Density-matrix bounds for alane (AlH₃) as its Al–H bonds stretch, (6e, 7o)

The model geometry is planar D3h, with these bond lengths in Å: each Al–H 1.59. From there Al–H1, Al–H2 and Al–H3 are set to r = 1.4, 1.59, 1.9, 2.3, 2.7, 3.2 and 4 Å, the pieces moving rigidly. At each point H is the Coulomb Hamiltonian of 6 electrons in the 7 natural orbitals of a ¹A₁ CASSCF/cc-pVDZ solution, with 5 inner orbitals (3 a₁, 1 b₁, 1 b₂) kept full. This finite model is defined by its integrals in double precision, and its lower bounds say nothing about the continuum.

Orbitals at 1.59 Å (C2v labels; main atomic weights; outer means beyond the valence shells):
1 (a₁): σ(Al–H); Al 3s 48%, H1 1s 26%
2 (b₂): σ(Al–H2, Al–H3); H2/H3 1s 62%, Al 3p 37%
3 (a₁): σ(Al–H1); Al 3p 36%, H1 1s 32%, H2/H3 1s 30%
4 (a₁): σ*(Al–H); Al 3s 49%, H2/H3 1s 31%
5 (a₁): σ*(Al–H1); Al 3p 55%, H1 1s 24%
6 (b₂): σ*(Al–H2, Al–H3); Al 3p 55%, H2/H3 1s 36%
7 (b₁): partly outer Al p

E(r) is H's lowest singlet eigenvalue, in millihartree (mEh) from −243.631 hartree. The correlation energy will mean its depth below the restricted Hartree–Fock solution of H that is reached from Φ, the closed-shell determinant of these orbitals with most weight in that state. How do the lower bounds hold up along this path, and do MP2 or coupled cluster fall below them?

Energy bounds are rounded outwards (lower ones down, upper ones up), and MP2, CCSD and CCSD(T) energies towards E. The bounds' gaps, and the percentages that follow, come from the printed numbers.

⟨H⟩ is linear in the one- and two-electron density matrices (the moments), so its minimum under conditions that every state obeys is a lower bound, here certified in interval arithmetic. The minimizing moments are called the optimum. With annihilators a, occupations n = a†a and their total N, ⟨B†B⟩ ≥ 0 for any linear combination B of monomials aa (D), a†a† (Q) or a†a (G). For aaa (T1) or a†aa (T2), the three-electron terms cancel in ⟨B†B + BB†⟩ ≥ 0. The moments are spin-invariant, and obey the sum rules ⟨X(N − 6)⟩ = ⟨XS_z⟩ = 0 for X = 1 or a†a.

Full CI gives the trial state Ψ (¹A₁), which is numerically exact, so the gaps below are the lower bounds' own slack.
r | natural occupations | weight of Φ | correlation energy | E ≤
1.4 Å | 1.99 1.98 1.98 0.02 0.01 0.01 0.00 | 0.97 | 39.5 | −4.675
1.59 Å | 1.98 1.97 1.97 0.03 0.02 0.02 0.00 | 0.97 | 44.7 | −44.895
1.9 Å | 1.97 1.95 1.95 0.07 0.03 0.03 0.01 | 0.93 | 62.2 | −6.317
2.3 Å | 1.93 1.85 1.85 0.21 0.07 0.07 0.01 | 0.83 | 101 | 92.025
2.7 Å | 1.91 1.66 1.66 0.50 0.12 0.12 0.03 | 0.64 | 160 | 166.969
3.2 Å | 1.91 1.40 1.40 0.80 0.22 0.22 0.04 | 0.44 | 243 | 210.981
4 Å | 1.92 1.15 1.15 0.96 0.39 0.39 0.05 | 0.25 | 340 | 235.365

Lower bounds, with each gap as a share of the correlation energy:
r | DQ | DQG | DQG+T1 | DQG+T1+T2
1.4 Å | −33.8 (74%) | −7.87 (8.1%) | −5.264 (1.5%) | −4.698 (0.058%)
1.59 Å | −74.9 (67%) | −48.30 (7.6%) | −45.588 (1.6%) | −44.924 (0.065%)
1.9 Å | −53.4 (76%) | −11.67 (8.6%) | −7.836 (2.4%) | −6.400 (0.13%)
2.3 Å | −24.6 (115%) | 82.06 (9.9%) | 88.12 (3.9%) | 91.696 (0.33%)
2.7 Å | −72 (149%) | 150.89 (10%) | 159.44 (4.7%) | 166.168 (0.50%)
3.2 Å | −102 (129%) | 195.04 (6.6%) | 202.80 (3.4%) | 209.908 (0.44%)
4 Å | −130 (107%) | 224.28 (3.3%) | 230.40 (1.5%) | 234.539 (0.24%)
mean seconds | 0.07 | 0.1 | 0.2 | 1.1

Next is the DQG optimum, uncertified. An eigenvalue is the least value of a condition's mean square over B with coefficients of norm 1 (– if above −10⁻⁵). At 3.2 Å and 4 Å another singlet is so close that the optimum may resemble a mixture of states.
r | DQG gap | largest difference from Ψ's occupations | T1 eigenvalue | T2 eigenvalue | gap closed by T1
1.4 Å | 3.195 | 0.0027 | −0.0038 | −0.0063 | 82%
1.59 Å | 3.405 | 0.0029 | −0.0050 | −0.0082 | 80%
1.9 Å | 5.353 | 0.0079 | −0.0094 | −0.014 | 72%
2.3 Å | 9.965 | 0.017 | −0.015 | −0.025 | 61%
2.7 Å | 16.079 | 0.034 | −0.026 | −0.041 | 53%
3.2 Å | 15.941 | 0.065 | −0.052 | −0.076 | 49%
4 Å | 11.085 | 0.074 | −0.072 | −0.11 | 55%

At 1.59 Å, Ψ has the leading weights |2220000⟩ 0.965, |1211100⟩ 0.0052, |2111010⟩ 0.0046 (digits are occupations of that point's natural orbitals, in order). The DQG optimum violates T1, for example on orbitals 1 [σ(Al–H)], 2 [σ(Al–H2, Al–H3)], 3 [σ(Al–H1)], 4 [σ*(Al–H)] and 5 [σ*(Al–H1)]. Take B₁ = a₅↓a₂↑a₁↑ and B₂ = a₄↓a₃↑a₂↑ (braces are anticommutators).
rounded mean of | Ψ | DQG
{B₁†, B₁} = n₁↑n₂↑n₅↓ + (1−n₁↑)(1−n₂↑)(1−n₅↓) = 1 − n₁↑ − n₂↑ − n₅↓ + n₁↑n₂↑ + n₁↑n₅↓ + n₂↑n₅↓ | 0.0039 | 0.0050
{B₂†, B₂} = n₂↑n₃↑n₄↓ + (1−n₂↑)(1−n₃↑)(1−n₄↓) | 0.0036 | 0.0004
{B₁†, B₂} = −[n₂↑ + (1−n₂↑)]a†₁↑a†₅↓a₄↓a₃↑ = −a†₁↑a†₅↓a₄↓a₃↑ | 0.0036 | 0.0030
In the last column the cross term's size exceeds the Cauchy–Schwarz limit √(0.0050×0.0004) = 0.0014. For B = B₁ − 2B₂, ⟨B†B + BB†⟩ = 0.0050 + 4×0.0004 − 4×0.0030 = −0.0054, against 0.0039 in Ψ. Alone, this 2×2 block gives E ≥ −48.27, closing 0.9% of the gap.

That optimum also violates T2, for example on orbitals 1 [σ(Al–H)], 2 [σ(Al–H2, Al–H3)] and 3 [σ(Al–H1)]. Take B₁ = a†₃↓a₂↑a₁↑ and B₂ = a†₁↓a₃↑a₂↑.
rounded mean of | Ψ | DQG
{B₁†, B₁} = n₁↑n₂↑(1−n₃↓) + (1−n₁↑)(1−n₂↑)n₃↓ = n₃↓ + n₁↑n₂↑ − n₁↑n₃↓ − n₂↑n₃↓ | 0.0066 | 0.0078
{B₂†, B₂} = (1−n₁↓)n₂↑n₃↑ + n₁↓(1−n₂↑)(1−n₃↑) | 0.0035 | 0.0013
{B₁†, B₂} = [n₂↑ + (1−n₂↑)]a†₁↑a†₁↓a₃↓a₃↑ = a†₁↑a†₁↓a₃↓a₃↑ | 0.0046 | 0.0046
In the last column the cross term's size exceeds the Cauchy–Schwarz limit √(0.0078×0.0013) = 0.0032. For B = B₁ − 2B₂, ⟨B†B + BB†⟩ = 0.0078 + 4×0.0013 − 4×0.0046 = −0.0054, against 0.0022 in Ψ. Alone, this 2×2 block gives E ≥ −48.28, closing 0.6% of the gap.

At 2.7 Å, where the DQG gap is largest in mEh, Ψ has the leading weights |2220000⟩ 0.641, |2022000⟩ 0.078, |2202000⟩ 0.078. The DQG optimum violates T2, for example on orbitals 4 [σ*(Al–H)], 5 [σ*(Al–H1)] and 6 [σ*(Al–H2, Al–H3)]. Take B₁ = a†₆↓a₅↑a₄↑ and B₂ = a†₅↓a₆↑a₄↑.
rounded mean of | Ψ | DQG
{B₁†, B₁} = n₄↑n₅↑(1−n₆↓) + (1−n₄↑)(1−n₅↑)n₆↓ = n₆↓ + n₄↑n₅↑ − n₄↑n₆↓ − n₅↑n₆↓ | 0.022 | 0.003
{B₂†, B₂} = n₄↑(1−n₅↓)n₆↑ + (1−n₄↑)n₅↓(1−n₆↑) | 0.022 | 0.003
{B₁†, B₂} = −[n₄↑ + (1−n₄↑)]a†₅↑a†₅↓a₆↓a₆↑ = −a†₅↑a†₅↓a₆↓a₆↑ | −0.007 | −0.017
In the last column the cross term's size exceeds the Cauchy–Schwarz limit √(0.003×0.003) = 0.003. For B = B₁ + B₂, ⟨B†B + BB†⟩ = 0.003 + 0.003 − 2×0.017 = −0.028, against 0.030 in Ψ. Alone, this 2×2 block gives E ≥ 151.02, closing 0.8% of the gap.

That optimum also violates T1, for example on orbitals 1 [on Al], 6 [σ*(Al–H2, Al–H3)] and 7 [Al 3pπ]. Take B₁ = a₇↑a₆↑a₁↓ and B₂ = a₇↑a₆↓a₁↑.
rounded mean of | Ψ | DQG
{B₁†, B₁} = n₁↓n₆↑n₇↑ + (1−n₁↓)(1−n₆↑)(1−n₇↑) = 1 − n₁↓ − n₆↑ − n₇↑ + n₁↓n₆↑ + n₁↓n₇↑ + n₆↑n₇↑ | 0.017 | 0.002
{B₂†, B₂} = n₁↑n₆↓n₇↑ + (1−n₁↑)(1−n₆↓)(1−n₇↑) | 0.017 | 0.000
{B₁†, B₂} = [n₇↑ + (1−n₇↑)]a†₁↓a†₆↑a₆↓a₁↑ = a†₁↓a†₆↑a₆↓a₁↑ | 0.003 | 0.008
In the last column B₂ has a mean square of about zero, which by Cauchy–Schwarz leaves no room for such a cross term. For B = B₁ − B₂, ⟨B†B + BB†⟩ = 0.002 + 0.000 − 2×0.008 = −0.014, against 0.028 in Ψ. Alone, this 2×2 block gives E ≥ 150.95, closing 0.4% of the gap.

At 4 Å, Ψ has the leading weights |2220000⟩ 0.249, |2111010⟩ 0.129, |2022000⟩ 0.074. The DQG optimum violates T2, for example on orbitals 1 [Al 3s] and 4 [nonbonding]. For B = a†₁↓a₄↑a₁↑, {B†, B} = n₁↑(1−n₁↓)n₄↑ + (1−n₁↑)n₁↓(1−n₄↑) = n₁↓ − n₁↑n₁↓ + n₁↑n₄↑ − n₁↓n₄↑ has the rounded mean 0.000 in Ψ, but −0.011 in that optimum. Alone, this inequality, the better of two tried, gives E ≥ 224.46, closing 1.6% of the gap.

MP2, CCSD (iterated from the CISD amplitudes) and CCSD(T) are floating-point values for the same H, on the restricted Hartree–Fock solution that Φ relaxes to. A value below a lower bound is marked with the first rung that shows it. A – means that the method was not run, the reference being too poor, or did not converge. Unmarked values lie above E.
r | HOMO–LUMO gap (hartree) | MP2 | CCSD | CCSD(T)
1.4 Å | 0.89 | 7.7 | −4.546 | −4.636
1.59 Å | 0.77 | −29.5 | −44.697 | −44.825
1.9 Å | 0.53 | 18.8 | −5.65 | −6.04
2.3 Å | 0.40 | 139.2 | 94.8 | 93.13
2.7 Å | 0.28 | 247.7 | 176.2 | 169.6
3.2 Å | 0.18 | 320.3 | – | –
4 Å | 0.10 | 285.9 | 306.1 | 222.7 < DQG
CCSD(T) is below this H's exact energy at 4 Å, by at least 234.539 − 222.7 = 11.839 mEh (3.5% of the correlation energy).

One point's lower bound and another's upper bound enclose E(4 Å) − E(1.59 Å), which the trial energies put at 280.26.
conditions | at least | at most | width over that
DQG | 224.28 − (−44.895) = 269.175 | 235.365 − (−48.30) = 283.665 | 5.2%
DQG+T1 | 230.40 − (−44.895) = 275.295 | 235.365 − (−45.588) = 280.953 | 2.0%
DQG+T1+T2 | 234.539 − (−44.895) = 279.434 | 235.365 − (−44.924) = 280.289 | 0.31%
DQG proves that 1.59 Å is the lowest of these points in this orbital space, whereas DQ cannot rule out 1.9 Å, 2.7 Å, 3.2 Å or 4 Å.